Bounds from concavity in the t–J–V model on the square lattice at n = 2/3

Spin-½ electrons move on an infinite two-dimensional lattice, and the operators c are projected so that no site is doubly occupied. The bond vectors, in the lattice basis, are (1,0), (0,1). Each site has four bonds.

  H = Σ_bonds [−t T_ij + V n_i n_j + J(S_i·S_j − (1/4) n_i n_j)],

with T_ij = Σ_σ (c†_iσ c_jσ + h.c.), n_i = n_i↑ + n_i↓ and S_i the spin at i. Here t = 1, V = 0.5 and J = 0.4. There are n = 2/3 electrons per site, and e is the ground-state energy per site. What do energy bounds at other values of J prove about w = ⟨∂H/∂J⟩ per site, in any ground state at J = 0.4?

Bounds on e and w are rounded outwards (lower ones down, upper ones up). Gaps come from the printed numbers.

Here w = 2⟨S_i·S_j⟩ − 0.5⟨n_i n_j⟩, averaged over equivalent terms. The ground state at J = 0.4 is a trial state at any other J, so e(J) ≤ e(0.4) + (J − 0.4)w. A lower bound at a larger J therefore limits w from below, and one at a smaller J from above.

Lower bounds come from Anderson's argument. In a symmetry-averaged state equivalent terms have equal means, so one cell of H − μ Σ n_i has the same mean as any cluster operator h with the same total coefficient for each type of term. That mean is at least the lowest level of h over all particle numbers. The coefficients are optimized on the sites 01 10 11 12 21, and then on 01 02 10 11 12 13 20 21 22 31, there with T_ij and S_i·S_j allowed on further pairs, in 15 s a point. Sites are named by position, so 10 is the site at (1,0). Upper bounds are from mean-field states or strips in matrix-product states of bond dimension up to 64. The gap between the two is given relative to the energy that the upper bound gains over uncorrelated sites, filled at random.

At J = 0.4, with sites numbered from 1 as listed, the coefficients on five sites, at μ = 2.29, round to
  h = −2(T_13 + T_23 + T_34 + T_35)/4 + 0.8(S_1·S_3 + S_2·S_3 + S_3·S_4 + S_3·S_5)/4 + 0.8(n_1 n_3 + n_2 n_3 + n_3 n_4 + n_3 n_5)/4 − 0.96(n_1 + n_2 + n_4 + n_5)/4 − 1.33 n_3.
With 0, 1, 2, … electrons the lowest levels are about 0.00, −1.92, −2.331, −2.322, −2.330, −1.79. The proved minimum gives e ≥ −2.3306 + 2.29 × 2/3 ≥ −0.804.

At J = 0.8, the coefficients on five sites, at μ = 1.85, round to
  h = −2(T_13 + T_23 + T_34 + T_35)/4 + 1.6(S_1·S_3 + S_2·S_3 + S_3·S_4 + S_3·S_5)/4 + 0.6(n_1 n_3 + n_2 n_3 + n_3 n_4 + n_3 n_5)/4 − 0.83(n_1 + n_2 + n_4 + n_5)/4 − 1.02 n_3.
The levels are about 0.00, −1.69, −2.212, −2.206, −2.215, −1.85. The proved minimum gives e ≥ −2.2147 + 1.85 × 2/3 ≥ −0.982. A separate certificate, not shown, has less rounded coefficients, and its own minimum over all particle numbers gives −0.981.

The table's other lower bounds, including all those on 10 sites, come from separate certificates that are not shown. Unless stated otherwise, what follows uses the better lower bound in each row.
J | lower bound, 5 sites | lower bound, 10 sites | upper bound | uncorrelated sites | gap
0 | −0.629 | −0.512 | – | – | –
0.1 | −0.671 | −0.545 | – | – | –
0.2 | −0.716 | −0.581 | −0.367 | 0.400 | 28%
0.3 | −0.760 | −0.618 | – | – | –
0.4 | −0.804 | −0.657 | −0.435 | 0.356 | 28%
0.6 | −0.893 | −0.739 | – | – | –
0.8 | −0.981 | −0.826 | −0.590 | 0.267 | 28%
1.2 | −1.160 | −1.009 | – | – | –
1.6 | −1.351 | −1.202 | – | – | –

The chords from J = 0.4 are:
  to 0: w ≤ (−0.435 + 0.512)/0.4 ≤ 0.193
  to 0.1: w ≤ (−0.435 + 0.545)/0.3 ≤ 0.367
  to 0.2: w ≤ (−0.435 + 0.581)/0.2 ≤ 0.730
  to 0.3: w ≤ (−0.435 + 0.618)/0.1 ≤ 1.830
  to 0.6: w ≥ (−0.739 + 0.435)/0.2 ≥ −1.520
  to 0.8: w ≥ (−0.826 + 0.435)/0.4 ≥ −0.978
  to 1.2: w ≥ (−1.009 + 0.435)/0.8 ≥ −0.718
  to 1.6: w ≥ (−1.202 + 0.435)/1.2 ≥ −0.640
So −0.640 ≤ w ≤ 0.193, from J = 1.6 and 0. The trial state has −0.364 (uncertified). With five sites the range is −0.764 to 0.485. The short chord to 0.6 is not the best, and over so small a step the gap 0.222 amounts to 1.1 in w.

At J = 0.2 the best chords go to 1.6 and 0: w ≥ (−1.202 + 0.367)/1.4 ≥ −0.597 and w ≤ (−0.367 + 0.512)/0.2 ≤ 0.725, against −0.295 in the trial state.
At J = 0.8 the best chords go to 1.6 and 0: w ≥ (−1.202 + 0.590)/0.8 ≥ −0.765 and w ≤ (−0.590 + 0.512)/0.8 ≤ −0.097, against −0.407 in the trial state.
These two ranges overlap, so they do not prove that w changes at all. Concavity also fills in the table: e(0.5) is at least the average of −0.657 and −0.739, so at least −0.698, and at most −0.435 + 0.1 × (0.193) ≤ −0.415.